Ten impenetrable particles of unequal masses

Point particles of masses 2, 6, 3, 6, 6, 4, 6, 3, 2 and 3 keep that order in a hard box of length 1. H = −Σ(1/mᵢ)∂ᵢ², and ψ vanishes at every contact, so this is a billiard in a 10-simplex. Bound its ground energy E, in units of π².

Bounds are rounded outwards (lower ones down, upper ones up). Percentages come from the printed bounds.

Equal masses m are free fermions with E = 385/m, and adding mass lowers E, so 385/6 ≤ E ≤ 385/2.

Let s₀, …, s₁₀ be the gaps. Their product φ is positive, and its local energy Hφ/φ, whose minimum is a lower bound (Barta), is 1/(s₀s₁) + 1/(3s₁s₂) + 2/(3s₂s₃) + 1/(3s₃s₄) + 1/(3s₄s₅) + 1/(2s₅s₆) + 1/(3s₆s₇) + 2/(3s₇s₈) + 1/(s₈s₉) + 2/(3s₉s₁₀). Apply AM–GM with the weights (8, 3, 6, 3, 4, 5, 3, 5, 5, 6)/48. The resulting monomial is least at s = (8, 11, 9, 9, 7, 9, 8, 8, 10, 11, 6)/96, so π²E ≥ 8×48³/(6⁶·7⁷·8²⁴·9²⁷·10¹⁵·11²²·15⁵·16⁸·18²¹·20⁵·24⁴)^(1/48), or E ≥ 67.75.

Dropping the kinetic energy of every (k + 1)-th particle turns it into a wall that may stand anywhere. A block between walls costs e/length², and by Hölder the blocks together cost at least (Σ∛e)³. Unequal blocks are triangles and tetrahedra, certified by finite elements. Their e and all cube roots are rounded down.

k | frozen particles | blocks' masses and e | cost
1 | 1, 3, 5, 7, 9 | (6) 1/6; (6) 1/6; (4) 1/4; (3) 1/3; (3) 1/3 | (0.550 + 0.550 + 0.629 + 0.693 + 0.693)³ ≥ 30.22
1 | 2, 4, 6, 8, 10 | (2) 1/2; (3) 1/3; (6) 1/6; (6) 1/6; (2) 1/2 | (0.793 + 0.693 + 0.550 + 0.550 + 0.793)³ ≥ 38.58
2 | 1, 4, 7, 10 | (6, 3) 1.214; (6, 4) 1.031; (3, 2) 2.062 | (1.066 + 1.010 + 1.272)³ ≥ 37.52
2 | 2, 5, 8 | (2) 1/2; (3, 6) 1.214; (4, 6) 1.031; (2, 3) 2.062 | (0.793 + 1.066 + 1.010 + 1.272)³ ≥ 71.00
2 | 3, 6, 9 | (2, 6) 1.555; (6, 6) 5/6; (6, 3) 1.214; (3) 1/3 | (1.158 + 0.941 + 1.066 + 0.693)³ ≥ 57.42
3 | 1, 5, 9 | (6, 3, 6) 2.964; (4, 6, 3) 3.506; (3) 1/3 | (1.436 + 1.519 + 0.693)³ ≥ 48.54
3 | 2, 6, 10 | (2) 1/2; (3, 6, 6) 3.054; (6, 3, 2) 4.415 | (0.793 + 1.450 + 1.640)³ ≥ 58.54
3 | 3, 7 | (2, 6) 1.555; (6, 6, 4) 2.713; (3, 2, 3) 5.325 | (1.158 + 1.394 + 1.746)³ ≥ 79.39
3 | 4, 8 | (2, 6, 3) 4.622; (6, 4, 6) 2.662; (2, 3) 2.062 | (1.665 + 1.385 + 1.272)³ ≥ 80.73

Each particle moves in k of its k + 1 rows, so E ≥ 30.22 + 38.58 ≥ 68.80, E ≥ (37.52 + 71.00 + 57.42)/2 ≥ 82.97 and E ≥ (48.54 + 58.54 + 79.39 + 80.73)/3 ≥ 89.06. From above, try Πsᵃ, with a power a for each gap.

gap | adjacent Σ1/m | a | Σ(1/m)/(2a − 1) | mean s
s₀ | 1/2 | 3/2 | 1/4 | 4/43 = 0.093
s₁ | 1/2 + 1/6 = 2/3 | 3/2 | 1/3 | 4/43 = 0.093
s₂ | 1/6 + 1/3 = 1/2 | 3/2 | 1/4 | 4/43 = 0.093
s₃ | 1/3 + 1/6 = 1/2 | 3/2 | 1/4 | 4/43 = 0.093
s₄ | 1/6 + 1/6 = 1/3 | 5/4 | 2/9 | 3.5/43 = 0.081
s₅ | 1/6 + 1/4 = 5/12 | 5/4 | 5/18 | 3.5/43 = 0.081
s₆ | 1/4 + 1/6 = 5/12 | 5/4 | 5/18 | 3.5/43 = 0.081
s₇ | 1/6 + 1/3 = 1/2 | 3/2 | 1/4 | 4/43 = 0.093
s₈ | 1/3 + 1/2 = 5/6 | 7/4 | 1/3 | 4.5/43 = 0.105
s₉ | 1/2 + 1/3 = 5/6 | 7/4 | 1/3 | 4.5/43 = 0.105
s₁₀ | 1/3 | 5/4 | 2/9 | 3.5/43 = 0.081

With Σ(2a + 1) = 43 and the fourth column's sum, Dirichlet's integral gives π²E ≤ 42×41×3/4. A polynomial factor improves on it:

degree | terms | E ≤ | excess over 89.06 | time
0 | 1 | 130.9 | 47% | 8 ms
1 | 11 | 130.2 | 46% | 10 ms
2 | 66 | 119.8 | 35% | 20 ms
3 | 286 | 117.6 | 32% | 0.2 s

So 89.06 ≤ E ≤ 117.6, where the lower bound is that of k = 3. The last trial state has the mean gaps (0.089, 0.097, 0.090, 0.090, 0.079, 0.085, 0.085, 0.091, 0.108, 0.107, 0.079).